Exactly solvable pieces for the spin-1 Heisenberg model on a six-coordinated trigonal net, J = (1, 1/4, 1/2)

Spins 1 sit on an infinite six-coordinated trigonal net. Its 3D cell has three sites (A1 to A3), and A1(1,0,0) is A1 shifted by (1,0,0) cells. Each cell's nine bonds form three symmetry classes:
class 1, J₁ = 1: A1–A2, A1–A3, A2–A3 (making triangles)
class 2, J₂ = 1/4: A1–A1(1,0,0), A2–A2(0,0,1), A3–A3(0,1,0) (making chains)
class 3, J₃ = 1/2: A1–A2(−1,1,−1), A1–A3(−1,1,1), A2–A3(1,1,1) (making chains)
H = Σ J Sᵢ·Sⱼ counts each bond once, with ħ = 1. Bound the ground-state energy per site, e.

Decimal bounds are rounded outwards (lower ones down, upper ones up). Gaps and percentages come from the printed numbers.

Let cₖ be the mean of ⟨S·S⟩ over class k. The classes have 1, 1 and 1 bonds per site, so e = c₁ + (1/4)c₂ + (1/2)c₃. An operator inequality on a small piece, averaged over its symmetry copies, constrains c₁, c₂ and c₃ in any state. Minimizing e under such constraints gives a lower bound. A piece's sites are numbered as listed, and a sum of spins shares its letter with its quantum number.

Single bonds allow −2 ≤ c₁, c₂, c₃ ≤ 1, so e ≥ −7/2, with the optimum c = (−2, −2, −2).

Stars.
(a) On the three-arm star {A1, A2, A3, A2(−1,1,−1)}, K = S₂+S₃+S₄ and T = S₁+K give S₁·K = (1/2)T(T+1) − (1/2)K(K+1) − 1, with minimum −4 at (K, T) = (3, 2) (next −3 at (2, 1), then −2 at (1, 0)). Its bonds 1–2, 1–3 (class 1) and 1–4 (class 3) give 2c₁ + c₃ ≥ −4, which the last optimum's −6 violates.
(b) On the four-arm star {A1, A2, A3, A1(1,0,0), A1(−1,0,0)}, K = S₂+S₃+S₄+S₅ and T = S₁+K give S₁·K = (1/2)T(T+1) − (1/2)K(K+1) − 1, with minimum −5 at (K, T) = (4, 3) (next −4 at (3, 2), then −3 at (2, 1)). Its bonds 1–2, 1–3 (class 1) and 1–4, 1–5 (class 2) give 2c₁ + 2c₂ ≥ −5, which the last optimum's −8 violates.
(c) The four-arm star {A1, A2, A3, A2(−1,1,−1), A3(−1,1,1)} has the levels of (b). Its bonds 1–2, 1–3 (class 1) and 1–4, 1–5 (class 3) give 2c₁ + 2c₃ ≥ −5, which the last optimum's −8 violates.
By (a), (b) and (c), e = (1/4)(2c₁ + c₃) + (1/8)(2c₁ + 2c₂) + (1/8)(2c₁ + 2c₃) ≥ −1 − 5/8 − 5/8 = −9/4, now at c = (−3/2, −1, −1).

Simplices.
(d) On the triangle {A1, A2, A3}, T = S₁+S₂+S₃ gives S₁·S₂ + S₁·S₃ + S₂·S₃ = (1/2)T(T+1) − 3, with minimum −3 at T = 0 (next −2 at 1, then 0 at 2). Its three bonds of class 1 give 3c₁ ≥ −3, which the last optimum's −9/2 violates.
The new optimum also rests on a piece of an earlier kind.
(e) The three-arm star {A1, A1(1,0,0), A2(−1,1,−1), A3(−1,1,1)} has the levels of (a). Its bonds 1–2 (class 2) and 1–3, 1–4 (class 3) give c₂ + 2c₃ ≥ −4, which the last optimum's −3 satisfies.
By (e) and (d), e = (1/4)(c₂ + 2c₃) + (1/3)(3c₁) ≥ −1 − 1 = −2, now at c = (−1, −1, −3/2).

Pieces with weighted inner bonds.
(f) On the 5-site piece {A1, A2(−1,1,−1), A3(−1,1,1), A2, A3}, K = S₄+S₅, L = S₂+S₃+K and T = S₁+L give S₁·L + S₄·S₅ = (1/2)T(T+1) − (1/2)L(L+1) + (1/2)K(K+1) − 3, with minimum −5 at (K, L, T) = (0, 2, 1) and (1, 3, 2) (next −4). Its bonds 1–4, 1–5, 4–5 (class 1) and 1–2, 1–3 (class 3) give 3c₁ + 2c₃ ≥ −5, which the last optimum's −6 violates.
(g) On the 5-site piece {A1, A1(1,0,0), A1(−1,0,0), A2, A3}, K = S₄+S₅, L = S₂+S₃+K and T = S₁+L give 2S₁·L + S₄·S₅ = T(T+1) − L(L+1) + (1/2)K(K+1) − 4, with minimum −9 at (K, L, T) = (1, 3, 2) and (2, 4, 3) (next −8 at (0, 2, 1)). Its bonds 1–4, 1–5, 4–5 (class 1) and 1–2, 1–3 (class 2), counted with their weights, give 5c₁ + 4c₂ ≥ −9, which the last optimum's −9 just meets.
(h) The 5-site piece {A1, A2(−1,1,−1), A3(−1,1,1), A2, A3} has the levels of (g). Its bonds 1–4, 1–5, 4–5 (class 1) and 1–2, 1–3 (class 3), counted with their weights, give 5c₁ + 4c₃ ≥ −9, which the last optimum's −11 violates.
By (f), (g) and (h), e = (1/8)(3c₁ + 2c₃) + (1/16)(5c₁ + 4c₂) + (1/16)(5c₁ + 4c₃) ≥ −5/8 − 9/16 − 9/16 = −7/4, now at c = (−1, −1, −1).

Trial states give upper bounds.
Point the spins in a plane, with A1 at 0°, A2 at 110°, A3 at 225°, and turn them by 225°, 70° and 130° per cell along the three axes. Then c₁ = (1/3)cos 110° + (1/3)cos 115° + (1/3)cos 135°, c₂ = (1/3)cos 70° + (1/3)cos 130° + (1/3)cos 135° and c₃ = (1/3)cos 160° + (1/3)cos 175° + (1/3)cos 180°, so e ≤ −1.0638.
Or isolate the triangle {A1, A2, A3}, repeated in every cell. Rotation-averaged ground states make all other bonds vanish. On {A1, A2, A3}, the levels are those of (d). So e ≤ (−3)/3 = −1.

Each row keeps the pieces above it, except in the last column. Gaps run from the exact fractions above to the −1.0638 of the coplanar state, relative to its magnitude.
pieces added | inequalities kept for these pieces (the strongest for each left side) | e ≥ | gap | e ≥ from these and single bonds
single bonds | 6 | −3.5000 | 229% | −3.5000
stars | 16 | −2.2500 | 112% | −2.2500
simplices | 1 | −2.0000 | 88% | −2.5000
pieces with weighted inner bonds | 26 | −1.7500 | 65% | −1.7500
The last column also rests on:
  for simplices, e = (1/4)c₂ + (1/2)c₃ + (1/3)(3c₁) ≥ −1/2 − 1 − 1 = −5/2
Of the inequalities kept in all rows together, 35 aren't printed above, as no bound in the table needs them.

So −1.7500 ≤ e ≤ −1.0638. The coplanar state, with c ≈ (−0.49058, −0.33596, −0.97863), leaves slack 1.5710 in (f), 5.2033 in (g) and 2.6326 in (h). Multiplied by 1/8, 1/16 and 1/16, that is 29%, 47% and 24% of the gap of 0.6862. With e ≤ −1.0638, the inequalities above force −1.000 ≤ c₁ ≤ −0.063; c₃ ≤ 0.373.

Varying J₂ alone also uses:
  2c₂ ≥ −3, from equal weights on the two-arm star {A1, A1(1,0,0), A1(−1,0,0)}
  5c₁ + 4c₂ + 4c₃ ≥ −13, from weights 2 (1–2, 1–3, 1–4, 1–5, 1–6, 1–7) and 1 (6–7) on the 7-site piece {A1, A1(1,0,0), A1(−1,0,0), A2(−1,1,−1), A3(−1,1,1), A2, A3}
The bound is then a broken line:
J₂ | optimal c | e ≥
0 to 4/5 | (−1, −1, −1) | −3/2 − J₂
4/5 to 2 | (−3/5, −3/2, −1) | −11/10 − (3/2)J₂